21 free fermions in a polyomino of 16 squares

· · A · · ·
· B C · · ·
D E F G · ·
H I J K L M
· N O P · ·

A to P are unit squares. Spinless fermions fill the lowest 21 levels λₙ of the continuum −∇² in their union, which has hard walls. Bound each level and the total energy. How evenly do they spread?

Bounds are rounded outwards (lower ones down, upper ones up). Gaps and percentages come from the printed bounds.

With area 16, the Li–Yau bound on the sum is 2π×21²/16 ≥ 173.1. Cutting the region into rectangles, and freeing each side that isn't entirely wall, lowers every level. A rectangle's levels are π² times the sum of (half-waves/length)² along x and y:

piece | size | hard on | levels/π²
A | 1×1 | left, right, top | 1 + (1/2)² = 5/4; too high: 1 + (3/2)² = 13/4
BC | 2×1 | left, right | (1/2)² + 0 = 1/4; 1 + 0 = 1; (1/2)² + 1 = 5/4; too high: 1 + 1 = 2
DH | 1×2 | left, bottom, top | (1/2)² + (1/2)² = 1/2; (1/2)² + 1 = 5/4; too high: (1/2)² + (3/2)² = 5/2
EFGIJKNOP | 3×3 | bottom | 0 + (1/6)² = 1/36; (1/3)² + (1/6)² = 5/36; 0 + (1/2)² = 1/4; (1/3)² + (1/2)² = 13/36; (2/3)² + (1/6)² = 17/36; 0 + (5/6)² = 25/36; (2/3)² + (1/2)² = 25/36; (1/3)² + (5/6)² = 29/36; 1 + (1/6)² = 37/36; (2/3)² + (5/6)² = 41/36; 1 + (1/2)² = 5/4; 0 + (7/6)² = 49/36; (1/3)² + (7/6)² = 53/36; too high: 1 + (5/6)² = 61/36
LM | 2×1 | right, bottom, top | (1/4)² + 1 = 17/16; (3/4)² + 1 = 25/16; too high: (5/4)² + 1 = 41/16

Hard partitions raise every level:

piece | size | levels/π²
AC, DH | 1×2 | 1 + (1/2)² = 5/4; 1 + 1 = 2; too high: 1 + (3/2)² = 13/4
B | 1×1 | 1 + 1 = 2; too high: 1 + 2² = 5
EFGIJKNOP | 3×3 | (1/3)² + (1/3)² = 2/9; (1/3)² + (2/3)² = 5/9; (2/3)² + (1/3)² = 5/9; (2/3)² + (2/3)² = 8/9; (1/3)² + 1 = 10/9; 1 + (1/3)² = 10/9; (2/3)² + 1 = 13/9; 1 + (2/3)² = 13/9; (1/3)² + (4/3)² = 17/9; (4/3)² + (1/3)² = 17/9; 1 + 1 = 2; (2/3)² + (4/3)² = 20/9; (4/3)² + (2/3)² = 20/9; 1 + (4/3)² = 25/9; (4/3)² + 1 = 25/9; too high: (1/3)² + (5/3)² = 26/9
LM | 2×1 | (1/2)² + 1 = 5/4; 1 + 1 = 2; too high: (3/2)² + 1 = 13/4

Crouzeix–Raviart levels μₙ on triangles of diameter at most h give 1/λₙ ≤ 1/μₙ + (0.1893h)² (Liu). This proves λ₂₅ ≥ 25.3, which lets the Lehmann–Goerisch method turn 24 piecewise polynomial Ritz functions into lower bounds. Level by level, there are four lower bounds and two upper ones:

n | ≥ cut | ≥ enclosing 6×5 box | ≥ Liu | ≥ Lehmann | ≤ Ritz | ≤ partitioned
1 | 0.27 | 0.66 | 1.59 | 1.60792 | 1.60793 | 2.20
2 | 1.37 | 1.49 | 3.49 | 3.51948 | 3.51950 | 5.49
3 | 2.46 | 1.85 | 4.31 | 4.35843 | 4.35845 | 5.49
4 | 2.46 | 2.67 | 6.09 | 6.15051 | 6.15053 | 8.78
5 | 3.56 | 2.86 | 6.51 | 6.57461 | 6.57463 | 10.97
6 | 4.66 | 3.82 | 8.42 | 8.53743 | 8.53747 | 10.97
7 | 4.93 | 4.04 | 9.53 | 9.65715 | 9.65721 | 12.34
8 | 6.85 | 4.64 | 10.15 | 10.28130 | 10.28135 | 12.34
9 | 6.85 | 4.78 | 10.73 | 10.88089 | 10.88095 | 12.34
10 | 7.95 | 5.96 | 11.64 | 11.76267 | 11.76272 | 14.26
11 | 9.86 | 6.02 | 12.72 | 12.89995 | 12.90000 | 14.26
12 | 10.14 | 6.59 | 13.40 | 13.57857 | 13.57864 | 18.65
13 | 10.48 | 7.24 | 14.68 | 14.92168 | 14.92177 | 18.65
14 | 11.24 | 7.41 | 15.08 | 15.33246 | 15.33256 | 19.74
15 | 12.33 | 7.93 | 15.48 | 15.73254 | 15.73271 | 19.74
16 | 12.33 | 8.43 | 17.18 | 17.45352 | 17.45381 | 19.74
17 | 12.33 | 8.78 | 17.54 | 17.82904 | 17.82931 | 19.74
18 | 12.33 | 10.14 | 19.35 | 19.73919 | 19.73922 | 19.74
19 | 13.43 | 10.26 | 19.55 | 19.96024 | 19.96093 | 21.94
20 | 14.53 | 10.40 | 20.42 | 20.80807 | 20.80901 | 21.94
21 | 15.42 | 10.70 | 21.87 | 22.37911 | 22.38072 | 27.42

Below, bracketing sums the cut and partitioned columns, and the finer Liu row and the last row sum theirs. The other rows are separate runs. Rows with a polynomial degree use Lehmann–Goerisch and Ritz, on meshes that are plain or graded towards the re-entrant corners. Liu's totals are compared with the last upper bound.

method | size | total ≥ | total ≤ | gap/upper | time
bracketing | 5 and 5 pieces | 175 | 317 | 45% | –
Liu, h = 0.50 | 362 edges | 213.4 | – | 19% | 90 ms
Liu, h = 0.13 | 6056 edges | 259.7 | – | 1.6% | 1.1 s
degree 2 | 107 functions | no bound, as Ritz value 24 is 28.87 | 288.2 | – | 7 ms
degree 3 | 256 functions | 247 | 266 | 7.1% | 30 ms
degree 3, graded | 868 functions | 258.2 | 264.6 | 2.4% | 60 ms
degree 5, graded | 4226 functions | 263.9647 | 263.9695 | 0.0018% | 0.4 s

A uniform gas would have 1.31 particles per unit area. The trial determinant has these densities, uncertified:

   ·    · 0.95    ·    ·    ·
   · 1.08 1.35    ·    ·    ·
1.09 1.78 1.73 1.10    ·    ·
1.07 1.72 1.78 1.69 1.11 0.89
   · 1.08 1.41 1.17    ·    ·